Closed-form bounds for a C₂₁H₁₅ radical with four hexagons in the Hubbard model

The molecule is C₂₁H₁₅, with the SMILES [CH2]c1ccc2c(ccc3cccc(-c4ccccc4)c32)c1. Its 21 carbons, numbered in that order, have one π orbital each, and the 24 bonds are 1–2–…–19, 2–21, 5–20, 6–21, 9–20, 13–20 and 14–19. The Hamiltonian is H = −t Σ hᵢⱼ + U Σ nᵢ↑nᵢ↓, where hᵢⱼ = Σσ (c†ᵢσ cⱼσ + h.c.) hops along a bond. Here t = 1 and U = 8, so energies are in units of t.

We bracket E₀, the lowest energy of this finite lattice model with 21 π electrons, from the bond graph and its spectrum. Working figures are rounded, while bounds come from interval arithmetic.

Bounds are rounded outwards (lower ones down, upper ones up), and working figures to the nearest. Gaps and percentages come from the printed bounds.

The graph is bipartite, with the 11 atoms 1, 3, 5, 7, 9, 11, 13, 15, 17, 19 and 21 on one sublattice and 10 on the other, so by Lieb's theorem the ground state has spin 1/2. Its adjacency matrix A has one zero eigenvalue, and the others are ±x, where y = x² solves y¹⁰ − 24y⁹ + 242y⁸ − … + 187 = 0. So x = 2.50097, 2.17408, 1.95444, 1.59345, 1.44696, 1.24606, 1.06379, 1, 0.75580 and 0.55708. Dropping the repulsion gives E₀ ≥ −2Σx ≥ −28.586.

Langer and Mattis's bound splits H − 42 by spin, into two copies of Tσ + 2Σsᵢ(nᵢσ − ½), where Tσ is one spin's hopping and sᵢ = 2nᵢ,−σ − 1 = ±1 is conserved. With s the diagonal matrix of those signs, each is at least −½tr√(A² + 4 − 2(As + sA)). Changing sign on one sublattice reverses only the last term, so by concavity it can be dropped:
E₀ ≥ 42 − tr√(A² + 4) ≈ 42 − 2(3.2023 + 2.9541 + 2.7964 + 2.5572 + 2.4685 + 2.3564 + 2.2653 + 2.2361 + 2.1380 + 2.0761) − 2 = −10.1008, and the certified bound is E₀ ≥ −10.101.

Counting closed walks avoids the eigenvalues. From tr A² = 48, Jensen's inequality gives E₀ ≥ 42 − 21√(16/7 + 4) ≥ −10.650. The graph has 24 bonds, 34 two-bond paths, 48 three-bond paths, seven three-armed stars and four 6-cycles, so tr A⁴ = 2×24 + 4×34 = 184 and tr A⁶ = 2×24 + 12×34 + 6×48 + 12×7 + 12×4 = 876. The Gauss rule with these moments of y = x² has nodes at the roots of 390y² − 2391y + 2048, 1.0294 and 5.1014, with weights 14.5209 and 6.4791. It can only overestimate √(y + 4), whose fourth derivative is negative, so E₀ ≥ −10.112, which recovers 98% of the 0.549 that Jensen lost.

For upper bounds, let the two spins fill the negative levels of −A with opposite staggered potentials ±Δ. At Δ = 3.7, with ω = √(x² + Δ²), each eigenvalue ±x contributes −x²/ω to the hopping energy and Δ/ω to the total staggered moment.

x | eigenvalues | ω | x²/ω | Δ/ω
2.50097 | 2 | 4.46597 | 1.40056 | 0.82849
2.17408 | 2 | 4.29146 | 1.10140 | 0.86218
1.95444 | 2 | 4.18448 | 0.91286 | 0.88422
1.59345 | 2 | 4.02853 | 0.63028 | 0.91845
1.44696 | 2 | 3.97287 | 0.52700 | 0.93132
1.24606 | 2 | 3.90419 | 0.39769 | 0.94770
1.06379 | 2 | 3.84989 | 0.29394 | 0.96107
1.00000 | 2 | 3.83275 | 0.26091 | 0.96536
0.75580 | 2 | 3.77640 | 0.15126 | 0.97977
0.55708 | 2 | 3.74170 | 0.08294 | 0.98886
0.00000 | 1 | 3.70000 | 0.00000 | 1.00000

The hopping energy is −11.51768, and the moment per atom is m = 0.930230. Each atom's double occupancy is (1 − mᵢ²)/4, and uneven moments only lower the total, so this spin-density wave's repulsion is at most 42(1 − m²) ≈ 5.65623, and E₀ ≤ −5.861. A self-consistent unrestricted determinant reaches −5.871, with |n↑ − n↓| = 0.97 (1), 0.94 (3, 4, 7, 8, 10, 11, 12, 15, 16, 17, 18, 19, 21) and 0.91 (2, 5, 6, 9, 13, 14, 20) on the atoms in brackets.

A product of singlets puts the six-electron ground state on the hexagons {2, 3, 4, 5, 6, 21}, {9, 10, 11, 12, 13, 20} and {14, 15, 16, 17, 18, 19} (at most −2.0481 each) and the two-electron one on 7–8 (4 − √20 = −0.4721), and leaves one electron on atom 1. The other five bonds average to zero, so E₀ ≤ −6.616.

With the product of singlets, −10.101 ≤ E₀ ≤ −6.616, a gap of 53% of that state's binding energy from separate atoms. Redoing the closed-form constructions at other U gives:

U | E₀ ≥ | ≤ spin-density wave | ≤ product of singlets | gap to the best of these
0.5 | −26.219 | −25.966 | −23.591 | 0.97%
1 | −24.110 | −23.354 | −21.364 | 3.2%
2 | −20.582 | −18.203 | −17.464 | 13%
4 | −15.585 | −11.018 | −11.834 | 32%
16 | −5.686 | −2.982 | −3.427 | 66%